Two atoms in a one-dimensional trap with a point barrier

Atoms A and B of masses 1 and 6 move on a continuous line, each in a harmonic trap with ħ = ω = 1, at whose centre sits a fixed point barrier C. Pairs repel by gδ(x − x′), with g(AB) = 5, g(AC) = 10 and g(BC) = 3. E is the lowest level of even parity.

Bounds are rounded outwards (lower ones down, upper ones up). Gaps come from the printed numbers.

In mass-scaled coordinates this is a plane oscillator, where a pair of reduced mass μ makes a δ line of strength γ = g√μ: 5√(6/7) = 4.6291 for AB, 10√1 = 10.000 for AC and 3√6 = 7.3485 for BC. Each ordering fills a wedge of angle φ, with cos²φ = (6/7) × 1/1² = 6/7 (22.208°) for BAC, cos²φ = (6/7) × 6/6² = 1/7 (67.792°) for ABC and φ = 90° for ACB. Free levels are 1, 3, 3, 3, 5, 5, 5, 5, …, and hard cores on all three pairs give 1 + 180°/90.000° in ACB, so 1 ≤ E ≤ 3.

In the free state with (0, 0) quanta along and across AB, √π V = 4.6291 + 10.000 + 7.3485 ≈ 21.978, so first order estimates 1 + 21.978/√π = 13.400, beyond even the hard-core value.

Weinstein weakens each line by letting it act on only n Hermite modes. With G their free resolvent, each negative eigenvalue of 1/γ + G(ε) is a level lifted above ε. Take ε = 2.38 and the mode exp(−x²/2), which leaves 1.88 for the motion across. On one line G = Γ(−0.69)/2Γ(−0.19) = 0.3451. Between lines √π G = Σⱼ C(2j, j) 4⁻ʲ cos²ʲφ/(2j + 1 − ε):
AB and AC: −1/1.38 + (3/7)/0.62 + (27/98)/2.62 + (135/686)/4.62 + (405/2744)/6.62 + …, so the whole series gives G = 0.1011
AB and BC: −1/1.38 + (1/14)/0.62 + (3/392)/2.62 + (5/5488)/4.62 + 0.000114/6.62 + …, so G = −0.3421
AC and BC: −1/1.38, so G = −0.4088.
On AB, AC and BC, 1/γ + G = [[0.2160 + 0.3451, 0.1011, −0.3421], [0.1011, 0.1000 + 0.3451, −0.4088], [−0.3421, −0.4088, 0.1361 + 0.3451]], with eigenvalues −0.0052, 0.415 and 1.08. Of one free level under 2.38, none can stay, so E ≥ 2.38. At 2.43, [[0.618, 0.151, −0.322], [0.151, 0.502, −0.395], [−0.322, −0.395, 0.538]] lifts zero of one, too few.

Rayleigh–Ritz with polynomials in each wedge's polar coordinates gives upper bounds. Gaps are relative to the shift from 1, about 1.86.
n | trial functions | lower | upper | gap | time
1 | hard cores | 2.38 | 3.00 | 33% | 0.12 s
2 | 19 | 2.826 | 2.869 | 2.3% | 0.16 s
4 | 61 | 2.8556 | 2.8602 | 0.25% | 0.19 s
8 | 127 | 2.85919 | 2.86016 | 0.052% | 0.38 s
16 | 271 | 2.85991 | 2.86016 | 0.013% | 1.1 s
32 | 433 | 2.860086 | 2.860157 | 0.0038% | 3.6 s
So 2.860086 ≤ E ≤ 2.860157. Eight modes give 2.746 without AB (whose trial ⟨V⟩ is 0.009), 2.430 without AC (whose trial ⟨V⟩ is 0.050) and 2.049 without BC (whose trial ⟨V⟩ is 0.092).

The same methods enclose the other low levels of this symmetry.
level | free | bounds (lower at n = 8) | all cores hard
second | 3 | [3.42034, 3.42050] | 1 + 180°/67.792° ≈ 3.655 in ABC
third | 3 | [4.8149, 4.8180] | 3 + 180°/90.000° ≈ 5.000 in ACB
fourth | 3 | [4.83347, 4.83398] | 1 + 360°/90.000° ≈ 5.000 in ACB
fifth | 5 | [5.38397, 5.38447] | 3 + 180°/67.792° ≈ 5.655 in ABC
sixth | 5 | [5.937081, 5.937082] | 1 + 360°/67.792° ≈ 6.310 in ABC

Scaling all couplings:
g(AB), g(AC), g(BC) | lower at n = 16 | upper
0.5, 1, 0.3 | 1.85474 | 1.85491
2.5, 5, 1.5 | 2.70020 | 2.70056
10, 20, 6 | 2.93230 | 2.93249
50, 100, 30 | 2.98654 | 2.98669